Is the CCSD density matrix that of any state? Tetrafluoroethylene (C₂F₄) with C–F at 1.9 Å, (12e, 11o)

The model geometry is planar D2h, with these bond lengths in Å: C1–F1, C1–F2, C2–F3, C2–F4 1.32; C1–C2 1.33. Angle: F1–C1–C2 124°. From there C1–F1, C1–F2, C2–F3 and C2–F4 are set to 1.9 Å, the pieces moving rigidly. H is the Coulomb Hamiltonian of 12 electrons in the 11 natural orbitals of a ¹Ag CASSCF/6-31G solution, with 18 inner orbitals (5 ag, 1 b₁g, 3 b₃g, 1 au, 4 b₁u, 3 b₂u, 1 b₃u) kept full. This finite model is defined by its integrals in double precision, and its lower bounds say nothing about the continuum.

Orbitals (D2h labels; main atomic weights):
1 (b₂g): nonbonding π; F 2p 99%
2 (b₃u): π(C1–C2); C 2p 100%
3 (b₁u): σ(C–F); F 2p 43%, C 2s 34%
4 (b₂u): σ(C–F); F 2p 56%, C 2p 44%
5 (ag): σ(C–F, C–C); F 2p 60%, C 2p 26%
6 (b₃g): σ(C–F); F 2p 83%, C 2p 17%
7 (b₁u): σ*(C–F); F 2p 56%, C 2s 27%
8 (b₂u): σ*(C–F); C 2p 53%, F 2p 44%
9 (ag): σ*(C–F); F 2p 40%, C 2p 33%
10 (b₂g): π*(C1–C2); C 2p 99%
11 (b₃g): σ*(C–F); C 2p 80%, F 2p 17%

The determinant Φ with occupations |22222200000⟩ lies at −472.7567 hartree. E is H's lowest singlet eigenvalue, in millihartree (mEh) from there, and −E will be called the correlation energy. Which positivity conditions do the CCSD moments break, and does that take the CCSD energy below E?

Energy bounds are rounded outwards (lower ones down, upper ones up), and the Hartree–Fock, MP2, CCSD and CCSD(T) energies towards E. The bounds' gaps, and the percentages that follow, come from the printed numbers.

⟨H⟩ is linear in the one- and two-electron density matrices (the moments), so its minimum under conditions that every state obeys is a lower bound, here certified in interval arithmetic. The minimizing moments are called the optimum. With annihilators a, occupations n = a†a and their total N, ⟨B†B⟩ ≥ 0 for any linear combination B of monomials aa (D), a†a† (Q) or a†a (G). For aaa (T1) or a†aa (T2), the three-electron terms cancel in ⟨B†B + BB†⟩ ≥ 0. The moments are spin-invariant, and obey the sum rules ⟨X(N − 12)⟩ = ⟨XS_z⟩ = 0 for X = 1 or a†a.

Full CI (7,856 ¹Ag functions) gives a state Ψ with the leading weights |22222200000⟩ 0.590, |22221111000⟩ 0.042, |22212110100⟩ 0.029, |20222200020⟩ 0.029, |22121210100⟩ 0.024, |22222020000⟩ 0.020. Ψ proves E ≤ −383.25 and is numerically exact, so a lower bound's gap to that is its own slack. MP2, CCSD (iterated from the CISD amplitudes) and CCSD(T) are floating-point values for the same H, on the restricted Hartree–Fock solution that Φ relaxes to. Its HOMO–LUMO gap is 0.46 hartree. In mEh from Φ, it lies at −2.75, MP2 at −233.73, CCSD at −375.26 and CCSD(T) at −383.72.

The CCSD moments are symmetrized matrix elements between its left (Λ) and right states. They obey the sum rules and give its energy, but since the two states differ, squares need not be positive. Like the optima, they are uncertified. In this selection, n with no arrow counts both spins, and S is an orbital's spin.
rounded mean of | Ψ | CCSD | DQG+T1+T2 | DQG
n₁ | 1.999 | 1.999 | 1.999 | 1.997
n₂ | 1.869 | 1.855 | 1.857 | 1.797
n₃ | 1.840 | 1.833 | 1.837 | 1.830
n₄ | 1.812 | 1.829 | 1.809 | 1.807
n₅ | 1.780 | 1.773 | 1.773 | 1.748
n₆ | 1.718 | 1.742 | 1.705 | 1.656
n₇ | 0.299 | 0.285 | 0.310 | 0.372
n₈ | 0.233 | 0.228 | 0.245 | 0.290
n₉ | 0.226 | 0.215 | 0.233 | 0.244
n₁₀ | 0.133 | 0.146 | 0.142 | 0.164
n₁₁ | 0.091 | 0.094 | 0.092 | 0.095
a†₁₀↑a†₁₀↓a₂↓a₂↑ | −0.204 | −0.215 | −0.203 | −0.204
a†₇↑a†₇↓a₆↓a₆↑ | −0.140 | −0.127 | −0.141 | −0.208
a†₈↑a†₈↓a₆↓a₆↑ | −0.121 | −0.126 | −0.125 | −0.155
S₇·S₈ | −0.049 | −0.056 | −0.051 | −0.063
S₇·S₉ | −0.047 | −0.050 | −0.048 | −0.050

An eigenvalue is the least value of a condition's mean square over B with coefficients of norm 1. For the CCSD moments:
condition | eigenvalue | its operator B
D | −0.0020 | 0.70 a₁₀↓a₈↑ − 0.70 a₁₀↑a₈↓ + …
Q | −0.0024 | 0.66 a†₃↑a†₃↓ − 0.54 a†₂↑a†₂↓ + 0.37 a†₅↑a†₅↓ + 0.25 a†₄↑a†₄↓ − 0.18 a†₆↑a†₆↓ + …
G | −0.0025 | 0.51 a†₂↑a₁₀↑ + 0.51 a†₂↓a₁₀↓ − 0.36 a†₃↑a₉↑ − 0.36 a†₃↓a₉↓ − 0.25 a†₄↑a₁₁↑ + …
T1 | −0.0019 | 0.72 a₁₀↑a₈↓a₁↑ − 0.68 a₁₀↓a₈↑a₁↑ + …
T2 | −0.018 | 0.27 n₈↓a₆↑ + 0.25 n₈↑a₆↑ + 0.24 n₇↓a₆↑ + 0.24 n₇↑a₆↑ + 0.19 n₉↑a₆↑ + …

CCSD violates D, for example on orbitals 2 [π(C1–C2)] and 10 [π*(C1–C2)]. Take B₁ = a₂↓a₂↑ and B₂ = a₁₀↓a₁₀↑.
rounded mean of | Ψ | CCSD
B₁†B₁ = n₂↑n₂↓ | 0.9157 | 0.9044
B₂†B₂ = n₁₀↑n₁₀↓ | 0.0471 | 0.0496
B₁†B₂ = a†₂↑a†₂↓a₁₀↓a₁₀↑ | −0.2044 | −0.2146
In the last column the cross term's size exceeds the Cauchy–Schwarz limit √(0.9044×0.0496) = 0.2118. For B = B₁ + 4B₂, ⟨B†B⟩ = 0.9044 + 16×0.0496 − 8×0.2146 = −0.0188, against 0.0341 in Ψ.

CCSD violates Q, for example on orbitals 2 [π(C1–C2)] and 10 [π*(C1–C2)]. Take B₁ = a†₁₀↑a†₁₀↓ and B₂ = a†₂↑a†₂↓.
rounded mean of | Ψ | CCSD
B₁†B₁ = (1−n₁₀↑)(1−n₁₀↓) = 1 − n₁₀↑ − n₁₀↓ + n₁₀↑n₁₀↓ | 0.9143 | 0.9037
B₂†B₂ = (1−n₂↑)(1−n₂↓) = 1 − n₂↑ − n₂↓ + n₂↑n₂↓ | 0.0466 | 0.0494
B₁†B₂ = a₁₀↓a₁₀↑a†₂↑a†₂↓ = a†₂↑a†₂↓a₁₀↓a₁₀↑ | −0.2044 | −0.2146
In the last column the cross term's size exceeds the Cauchy–Schwarz limit √(0.9037×0.0494) = 0.2113. For B = B₁ + 4B₂, ⟨B†B⟩ = 0.9037 + 16×0.0494 − 8×0.2146 = −0.0227, against 0.0247 in Ψ.

CCSD violates G, for example on orbitals 2 [π(C1–C2)], 5 [σ(C–F, C–C)], 7 [σ*(C–F)] and 10 [π*(C1–C2)]. Take B₁ = a†₇↑a₂↑, B₂ = a†₇↓a₂↓ and B₃ = a†₅↑a₁₀↑.
rounded mean of | Ψ | CCSD
B₁†B₁ = n₂↑(1−n₇↑) = n₂↑ − n₂↑n₇↑ | 0.7980 | 0.7904
B₂†B₂ = n₂↓(1−n₇↓) = n₂↓ − n₂↓n₇↓ | 0.7980 | 0.7904
B₃†B₃ = (1−n₅↑)n₁₀↑ = n₁₀↑ − n₅↑n₁₀↑ | 0.0107 | 0.0055
B₁†B₂ = a†₂↑a₇↑a†₇↓a₂↓ = −a†₂↑a†₇↓a₇↑a₂↓ | 0.0024 | 0.0036
B₁†B₃ = a†₂↑a₇↑a†₅↑a₁₀↑ = a†₂↑a†₅↑a₁₀↑a₇↑ | −0.0185 | −0.0256
B₂†B₃ = a†₂↓a₇↓a†₅↑a₁₀↑ = a†₂↓a†₅↑a₁₀↑a₇↓ | −0.0564 | −0.0665
For B = B₁ + 2B₂ + 21B₃, the last column gives ⟨B†B⟩ = 0.7904 + 4×0.7904 + 441×0.0055 + 4×0.0036 − 42×0.0256 − 84×0.0665 = −0.2693, against 3.2037 in Ψ.

CCSD violates T1, for example on orbitals 1 [nonbonding π], 2 [π(C1–C2)] and 10 [π*(C1–C2)]. Take B₁ = a₂↓a₂↑a₁↑ and B₂ = a₁₀↓a₁₀↑a₁↑ (braces are anticommutators).
rounded mean of | Ψ | CCSD
{B₁†, B₁} = n₁↑n₂↑n₂↓ + (1−n₁↑)(1−n₂↑)(1−n₂↓) = 1 − n₁↑ − n₂↑ − n₂↓ + n₁↑n₂↑ + n₁↑n₂↓ + n₂↑n₂↓ | 0.9152 | 0.9041
{B₂†, B₂} = n₁↑n₁₀↑n₁₀↓ + (1−n₁↑)(1−n₁₀↑)(1−n₁₀↓) | 0.0471 | 0.0496
{B₁†, B₂} = [n₁↑ + (1−n₁↑)]a†₂↑a†₂↓a₁₀↓a₁₀↑ = a†₂↑a†₂↓a₁₀↓a₁₀↑ | −0.2044 | −0.2146
In the last column the cross term's size exceeds the Cauchy–Schwarz limit √(0.9041×0.0496) = 0.2118. For B = B₁ + 4B₂, ⟨B†B + BB†⟩ = 0.9041 + 16×0.0496 − 8×0.2146 = −0.0191, against 0.0336 in Ψ.

CCSD violates T2, for example on orbitals 1 [nonbonding π], 2 [π(C1–C2)] and 10 [π*(C1–C2)]. Take B₁ = a†₁↓a₁₀↓a₁₀↑ and B₂ = a†₁↓a₂↓a₂↑.
rounded mean of | Ψ | CCSD
{B₁†, B₁} = (1−n₁↓)n₁₀↑n₁₀↓ + n₁↓(1−n₁₀↑)(1−n₁₀↓) = n₁↓ − n₁↓n₁₀↑ − n₁↓n₁₀↓ + n₁₀↑n₁₀↓ | 0.9143 | 0.9036
{B₂†, B₂} = (1−n₁↓)n₂↑n₂↓ + n₁↓(1−n₂↑)(1−n₂↓) | 0.0471 | 0.0497
{B₁†, B₂} = [(1−n₁↓) + n₁↓]a†₁₀↑a†₁₀↓a₂↓a₂↑ = a†₁₀↑a†₁₀↓a₂↓a₂↑ | −0.2044 | −0.2146
In the last column the cross term's size exceeds the Cauchy–Schwarz limit √(0.9036×0.0497) = 0.2119. For B = B₁ + 4B₂, ⟨B†B + BB†⟩ = 0.9036 + 16×0.0497 − 8×0.2146 = −0.0180, against 0.0327 in Ψ.

The lower bounds L are:
conditions | L | gap over −E | seconds
DQ | −3201.33 | 735% | 0.2
DQG | −438.37 | 14% | 0.3
DQG+T1 | −410.82 | 7.2% | 0.7
DQG+T1+T2 | −388.04 | 1.2% | 5.8
Each comes with an identity ⟨H⟩ − L = a sum of squares, which holds for any moments that obey the sum rules. Split by condition, the certificates found give, in mEh:
certificate | moments | D | Q | G | T1 | T2 | rounding | ⟨H⟩ − L
DQ | Ψ | 154.60 | 2663.46 | – | – | – | 0.02 | 2818.08
DQ | CCSD | 150.40 | 2675.67 | – | – | – | 0.00 | 2826.07
DQG | Ψ | 9.68 | 5.94 | 39.49 | – | – | 0.01 | 55.12
DQG | CCSD | 9.22 | 6.85 | 47.04 | – | – | 0.00 | 63.11
DQG+T1 | Ψ | 0.94 | 1.10 | 11.69 | 13.83 | – | 0.01 | 27.57
DQG+T1 | CCSD | 0.33 | 2.26 | 16.35 | 16.62 | – | 0.00 | 35.56
DQG+T1+T2 | Ψ | 0.09 | 0.34 | 1.04 | 0.22 | 3.09 | 0.01 | 4.79
DQG+T1+T2 | CCSD | 0.11 | 1.04 | 2.48 | 0.51 | 8.64 | 0.00 | 12.78

CCSD is at least 7.99 mEh above E (about 2.1% of −E), although no state has its moments. CCSD(T) lies within the last pair of printed bounds, which do not say on which side of E it is. MP2 is at least 149.52 mEh above E (about 39% of −E).